Two electrons in a plane and a fixed charge of −0.5 in a trap, odd under reflection: bounding the mean distance between the electrons from both sides by a moment bootstrap

Electrons 1 and 2 move in the xy plane around a fixed centre of charge −0.5. Their distances from it are a and b, and from each other u, and ∇ acts on the coordinates of both. A harmonic trap of frequency 0.3 pulls both towards the centre. E is the lowest level with orbital angular momentum 0 whose spatial wave function is odd under y → −y. In atomic units
  H = −∇²/2 + V, with V = 1/(2a) + 1/(2b) + 1/u + 9a²/200 + 9b²/200.
Take it as known from a trial state that E ≤ 1.94042. The trial state's other means are not bounds, however. The task is to bound the mean distance between the electrons in the exact state, without a basis set.

Use Hylleraas's coordinates s = a + b, t = a − b and u. Let p = ab, and let c = (a² + b² − u²)/(2ab) be the cosine of the angle at the centre. So V = 1/u + s/(2p) + 9s²/400 + 9t²/400, and the configurations are |t| ≤ u ≤ s. The Cartesian coordinates x₁, y₁, x₂, y₂ are measured from the centre. The lowest state is unique and has no nodes beyond those that its symmetry forces, so it is χ times a function of s, t and u that is even in t, where χ = x₁y₂ − y₁x₂. As ∇²χ = 0, ∇²(χf) = χΔf, where Δf = ∇²f + 2∇χ·∇f/χ. Then
  |∇s|² = 2, |∇t|² = 2, |∇u|² = 2, ∇s·∇t = 0, ∇s·∇u = s(1 − c)/u, ∇t·∇u = t(1 + c)/u, Δs = 3s/p, Δt = −3t/p, Δu = 6/u.
The quantity to bound is the mean of O = u. In the trial state, which comes from a large variational calculation, this mean is about 4.30 (computed).

Let ψ be the lowest state, ⟨X⟩ the mean of X with weight |ψ|², and g = ∇ ln(ψ/χ). For any function f, ⟨f(H − E)⟩ = 0, which after integrating by parts reads
  ⟨f|g|²/2 + f(V − E) − Δf/4⟩ = 0.
For any vector field Y, integrating by parts gives
  ⟨Y·g + div Y/2⟩ = 0,
where div includes the weight |χ|², so that div(h∇v) = ∇h·∇v + hΔv. Here Y and ∇f must stay bounded near the charges, have no jumps, and grow at most like a power, so that no boundary term is left. The bootstrap keeps a few of these identities, forgets that they come from a wave function, and allows any probability distribution of the configuration and of g that satisfies them. The bound is the most extreme mean of any allowed distribution. An identity that this distribution already satisfies can't improve it alone. One that it violates may not either, if other distributions tie with it. To prove a bound, add the identities with multipliers, so that f and Y become sums, and κ multiplies the virial theorem, ⟨|g|²/2 − V′/2⟩ = 0, where V′ is the derivative of V with respect to a dilation, which multiplies each term by its degree in length. Completing the square in g gives
  ⟨f(V − E) − κV′/2 − Δf/4 + div Y/2 − |Y|²/(2(f + κ))⟩ ≤ 0, provided that f ≥ 0 and f + κ ≥ 0.
As f ≥ 0, this stays true with E raised to 1.94042. Call the function in these brackets U. Then if O + U ≥ C everywhere, ⟨O⟩ ≥ C, and if O − U ≤ C everywhere, ⟨O⟩ ≤ C. “Proved” means that this was verified rigorously for all configurations by Bernstein subdivision. Proved bounds are rounded outwards. Limits are for ε → 0⁺, and a vanishing probability can still add to a mean that is large there. The distributions are rounded, so they meet even the kept identities only to within about 3% of their terms.

Each round scans a list of 25 simple identities for single additions, taking each f with its matching Y. It also looks for groups, by adding all the identities up to some degree and, if they gain, dropping the least useful in turn. It sets aside additions that gain too little, are numerically doubtful, or would bring more than 8 new identities or 18 in all. Of the rest it keeps the one with the largest estimate of ln(old gap/new gap)/(n + 1), even if another has a better bound. Here n is the number of identities added, and the gap is to the trial state's mean of O. Any other additions shown are picked afterwards, and only if their bounds are worse and don't nearly tie. The tests on the distributions also come afterwards, and play no part in the choice.

First the lower bound. Start with (1) and (2):
  (1) f = 1: ⟨|g|²⟩/2 + ⟨1/u⟩ + ⟨s/p⟩/2 + 9⟨s²⟩/400 + 9⟨t²⟩/400 − E = 0.
  (2) Y = ∇s: ⟨∇s·g⟩ + 3⟨s/p⟩/2 = 0.
With f = 3 and Y = 2∇s, ⟨O⟩ ≥ 1.5 is proved.

Round 1. Some of the candidate identities:
  (3) Y = u∇s: ⟨u∇s·g⟩ + ⟨s(1 − c)/u⟩/2 + 3⟨su/p⟩/2 = 0.
  (4) The virial theorem, from ⟨[H, G]⟩ = 0 for the generator G of dilations: ⟨|g|²⟩/2 + ⟨1/u⟩/2 + ⟨s/p⟩/4 − 9⟨s²⟩/400 − 9⟨t²⟩/400 = 0.
  (5) Y = ∇u: ⟨∇u·g⟩ + 3⟨1/u⟩ = 0.
  (6) Y = t∇t: ⟨t∇t·g⟩ + 1 − 3⟨t²/p⟩/2 = 0.
  (7) f = s: ⟨s|g|²⟩/2 + ⟨s/u⟩ − 3⟨s/p⟩/4 + ⟨s²/p⟩/2 + 9⟨s³⟩/400 + 9⟨st²⟩/400 − E⟨s⟩ = 0.
  (8) Y = s∇s: ⟨s∇s·g⟩ + 1 + 3⟨s²/p⟩/2 = 0.
Adding identities to those kept so far would give (computed):
  (3): ⟨O⟩ ≥ 1.77
  (4): ⟨O⟩ ≥ 1.73
  (5): ⟨O⟩ ≥ 2.24
  (6), (7) and (8): ⟨O⟩ ≥ 3.46
Keep (6), (7) and (8). Leaving one of them out would give, for example (computed):
  (6) and (7) alone: no gain (meaning under about 1% of what is left to gain)
  (6) and (8) alone: ⟨O⟩ ≥ 3.15
With f = 10.43 + 0.2s and Y = (2s − 3.2)∇s + 1.9t∇t, ⟨O⟩ ≥ 3.43 is proved.
The allowed distribution with the smallest ⟨O⟩ is about this one (computed), which no wave function has:
  probability 0.37 at s = 6.12, t = 1.57, u = 3.49 (64° apart as seen from the centre), with g = −0.776∇s − 0.256∇t
  probability 0.33 at s = 3.4, t = 0.1, u = 3.4 (in line on opposite sides of the centre), with g = −0.324∇s − 0.017∇t
  probability 0.3 at s = 6.33, t = 1.94, u = 3.49 (58° apart as seen from the centre), with g = −0.809∇s − 0.315∇t

Round 2. Some of the candidate identities, tested on this distribution with E = 1.94042:
  (5) as above.
    Here the left side is −0.840 + 0.867 ≈ 0.027.
  (4) as above.
    Here the left side is 0.508 + 0.145 + 0.214 − 0.668 − 0.046 ≈ 0.153.
  (9) Y = u∇u: ⟨u∇u·g⟩ + 4 = 0.
    Here the left side is −2.91 + 4.00 ≈ 1.09.
  (10) Y = s∇u: ⟨s∇u·g⟩ + ⟨s(7 − c)/u⟩/2 = 0.
    Here the left side is −4.62 + 5.21 ≈ 0.59.
  (3) as above.
    Here the left side is −4.43 + 0.64 + 4.43 ≈ 0.64.
Adding identities to those kept so far would give (computed):
  (4), (5) and (9): ⟨O⟩ ≥ 3.91
  (10): ⟨O⟩ ≥ 3.49
  (5): no gain
  (3): ⟨O⟩ ≥ 3.57
Keep (4), (5) and (9). Leaving one of them out would give, for example (computed):
  (4) and (5) alone: ⟨O⟩ ≥ 3.58
  (5) and (9) alone: ⟨O⟩ ≥ 3.80
With f = 12.22 + 0.3s, Y = (2.4s − 4)∇s + 2.27t∇t + (0.4u − 1.7)∇u and κ = 1.5, ⟨O⟩ ≥ 3.89 is proved.
The allowed distribution with the smallest ⟨O⟩ is about this one (computed), which no wave function has:
  probability 0.78 at s = 5.66, t = 1.41, u = 3.47 (71° apart as seen from the centre), with g = −0.622∇s − 0.208∇t + 0.02∇u
  probability 0.11 at s = 8.2, t = 2.4, u = 8.2 (in line on opposite sides of the centre), with g = −0.969∇s − 0.337∇t − 0.098∇u
  probability 0.11 at s = 2.7, t = 0, u = 2.7 (in line on opposite sides of the centre), with g = −0.171∇s + 0.043∇u

Round 3. Some of the candidate identities, tested on this distribution with E = 1.94042:
  (3) as above.
    Here the left side is −5.31 + 0.65 + 4.44 ≈ −0.22.
  (11) Y = u²∇s: ⟨u²∇s·g⟩ + ⟨s(1 − c)⟩ + 3⟨su²/p⟩/2 = 0.
    Here the left side is −27.5 + 5.4 + 18.3 ≈ −3.8.
  (12) Y = u²∇u: ⟨u²∇u·g⟩ + 5⟨u⟩ = 0.
    Here the left side is −23.0 + 19.5 ≈ −3.5.
Adding identities to those kept so far would give (computed):
  (3): ⟨O⟩ ≥ 3.92
  (11): no gain
  (12): ⟨O⟩ ≥ 4.01
Keep (12). With f = 13.1 + 0.27s, Y = (2.5s − 4)∇s + 2.4t∇t + (−3 + 0.82u − 0.04u²)∇u and κ = 1.5, ⟨O⟩ ≥ 3.99 is proved.

Round 4. Some of the candidate identities:
  (13) Y = s²∇s: ⟨s²∇s·g⟩ + 2⟨s⟩ + 3⟨s³/p⟩/2 = 0.
Adding identities to those kept so far would give (computed):
  (13): ⟨O⟩ ≥ 4.087
  (10): no gain
  (3): no gain
Keep (13). With f = 15.8 + 0.8s, Y = (−4.28 + 2.8s + 0.09s²)∇s + 3.4t∇t + (−4.8 + 1.1u − 0.06u²)∇u and κ = 2, ⟨O⟩ ≥ 4.07 is proved.

Now the upper bound. Start with (1) and (2).
With f = 3 and Y = ∇s, ⟨O⟩ ≤ 8.1 is proved.

Round 1. Adding identities to those kept so far would give (computed):
  (5): ⟨O⟩ ≤ 7.4
  (5), (6), (7) and (8): ⟨O⟩ ≤ 4.7
  (4): ⟨O⟩ ≤ 6.1
Keep (5), (6), (7) and (8). Leaving one of them out would give, for example (computed):
  (5), (6) and (8) alone: ⟨O⟩ ≤ 5.0
  (5), (6) and (7) alone: ⟨O⟩ ≤ 7.4
With f = 13.7 + 0.25s and Y = (2.6s − 3.6)∇s + 2.5t∇t − 4.25∇u, ⟨O⟩ ≤ 4.74 is proved.
The allowed distribution with the largest ⟨O⟩ is about this one (computed), which no wave function has:
  probability 0.51 at s = 6.8, t = 0.1, u = 4.3 (78° apart as seen from the centre), with g = −0.914∇s − 0.016∇t + 0.276∇u
  probability 0.26 at s = 6.44, t = 2.76, u = 6.44 (in line on opposite sides of the centre), with g = −0.859∇s − 0.451∇t + 0.278∇u
  probability 0.23 at s = 3.7, t = 0, u = 3.7 (in line on opposite sides of the centre), with g = −0.412∇s + 0.291∇u

Round 2. Some of the candidate identities, tested on this distribution with E = 1.94042:
  (10) as above.
    Here the left side is −4.25 + 4.70 ≈ 0.45.
  (4) as above.
    Here the left side is 0.446 + 0.111 + 0.187 − 0.844 − 0.045 ≈ −0.145.
Adding identities to those kept so far would give (computed):
  (10): ⟨O⟩ ≤ 4.69
  (4): ⟨O⟩ ≤ 4.60
Keep (4). With f = 11.04 + 0.15s, Y = (2s − 2.49)∇s + 1.93t∇t − 3.43∇u and κ = −1.5, ⟨O⟩ ≤ 4.61 is proved.
The allowed distribution with the largest ⟨O⟩ is about this one (computed), which no wave function has:
  probability 0.44 at s = 6.62, t = 0, u = 3.99 (74° apart as seen from the centre), with g = −1.02∇s + 0.326∇u
  probability 0.29 at s = 3.8, t = 0, u = 3.8 (in line on opposite sides of the centre), with g = −0.505∇s + 0.339∇u
  probability 0.27 at s = 6.38, t = 2.59, u = 6.38 (in line on opposite sides of the centre), with g = −0.978∇s − 0.476∇t + 0.327∇u
  probability 0.0088ε² at s = ε + ε², t = 0, u = ε² (both at the centre, in the same direction from the centre), with g = 0.261∇s + 0.36∇u

Round 3. Some of the candidate identities, tested on this distribution with E = 1.94042:
  (10) as above.
    Here the left side is −4.29 + 4.70 ≈ 0.41.
  (14) f = u: ⟨u|g|²⟩/2 − 3⟨1/u⟩/2 + 1 + ⟨su/p⟩/2 + 9⟨s²u⟩/400 + 9⟨t²u⟩/400 − E⟨u⟩ = 0.
    Here the left side is 2.46 − 0.36 + 1.00 + 1.76 + 3.67 + 0.26 − 8.89 ≈ −0.10.
  (15) Y = tu∇t: ⟨tu∇t·g⟩ + ⟨t²(1 + c)/u⟩/2 + ⟨u⟩ − 3⟨t²u/p⟩/2 = 0.
    Here the left side is −4.25 + 0 + 4.58 − 2.04 ≈ −1.71.
  (16) Y = su∇s: ⟨su∇s·g⟩ + ⟨s²(1 − c)/u⟩/2 + ⟨u⟩ + 3⟨s²u/p⟩/2 = 0.
    Here the left side is −34.8 + 4.6 + 4.6 + 29.5 ≈ 3.9.
  (13) as above.
    Here the left side is −47.5 + 11.5 + 36.5 ≈ 0.5.
Adding identities to those kept so far would give (computed):
  (10): ⟨O⟩ ≤ 4.59
  (10), (13), (14), (15) and (16): ⟨O⟩ ≤ 4.41
  (16): ⟨O⟩ ≤ 4.56
Keep (10), (13), (14), (15) and (16). Leaving one of them out would give, for example (computed):
  (10), (13), (14) and (15) alone: ⟨O⟩ ≤ 4.54
  (10), (14), (15) and (16) alone: ⟨O⟩ ≤ 4.46
With f = 13.672 + 0.69s + 1.53u, Y = (−3.909 + 2.3s + 0.09s² + 0.24su)∇s + (3.1t + 0.22tu)∇t + (−3.6 − 0.23s)∇u and κ = −0.5, ⟨O⟩ ≤ 4.414 is proved.
The allowed distribution with the largest ⟨O⟩ is about this one (computed), which no wave function has:
  probability 0.71 at s = 5.58, t = 1.65, u = 4.56 (106° apart as seen from the centre), with g = −0.743∇s − 0.282∇t + 0.2∇u
  probability 0.16 at s = 8.1, t = 0, u = 5.9 (94° apart as seen from the centre), with g = −1.16∇s + 0.2∇u
  probability 0.13 at s = 3.2, t = 0, u = 1.8 (68° apart as seen from the centre), with g = −0.317∇s + 0.239∇u

Round 4. Some of the candidate identities, tested on this distribution with E = 1.94042:
  (3) as above.
    Here the left side is −5.80 + 0.74 + 4.95 ≈ −0.11.
  (9) as above.
    Here the left side is −3.88 + 4.00 ≈ 0.12.
  (17) f = u²: ⟨u²|g|²⟩/2 − 4 + ⟨u⟩ + ⟨su²/p⟩/2 + 9⟨s²u²⟩/400 + 9⟨t²u²⟩/400 − E⟨u²⟩ = 0.
    Here the left side is 12.1 − 4.0 + 4.4 + 7.4 + 18.7 + 0.9 − 40.3 ≈ −0.8.
  (12) as above.
    Here the left side is −19.4 + 22.1 ≈ 2.7.
  (18) f = t²: ⟨t²|g|²⟩/2 − 1 + ⟨t²/u⟩ + 3⟨t²/p⟩/2 + ⟨st²/p⟩/2 + 9⟨s²t²⟩/400 + 9⟨t⁴⟩/400 − E⟨t²⟩ = 0.
    Here the left side is 0.82 − 1.00 + 0.42 + 0.41 + 0.76 + 1.35 + 0.12 − 3.75 ≈ −0.87.
  (19) Y = t²∇s: ⟨t²∇s·g⟩ + 3⟨st²/p⟩/2 = 0.
    Here the left side is −2.27 + 2.28 ≈ 0.01.
  (20) Y = su∇u: ⟨su∇u·g⟩ + ⟨s(9 − c)⟩/2 = 0.
    Here the left side is −24.8 + 26.0 ≈ 1.2.
Adding identities to those kept so far would give (computed):
  (3), (9), (12), (17), (18) and (19): ⟨O⟩ ≤ 4.365
  (9): no gain
  (3): ⟨O⟩ ≤ 4.400
  (20): no gain
Keep (3), (9), (12), (17), (18) and (19). Leaving one of them out would give, for example (computed):
  (3), (9), (12), (17) and (19) alone: ⟨O⟩ ≤ 4.382
  (3), (9), (12), (17) and (18) alone: ⟨O⟩ ≤ 4.370
With f = 10.962 + 0.54s + 2.755u − 0.03t² + 0.037u², Y = (−3.128 + 1.86s − 0.5u + 0.05s² + 0.52su − 0.04t²)∇s + (2.447t + 0.47tu)∇t + (−2.288 − 0.18s − 0.43u + 0.03u²)∇u and κ = 0.07, ⟨O⟩ ≤ 4.367 is proved.

Together, 4.07 ≤ ⟨O⟩ ≤ 4.367.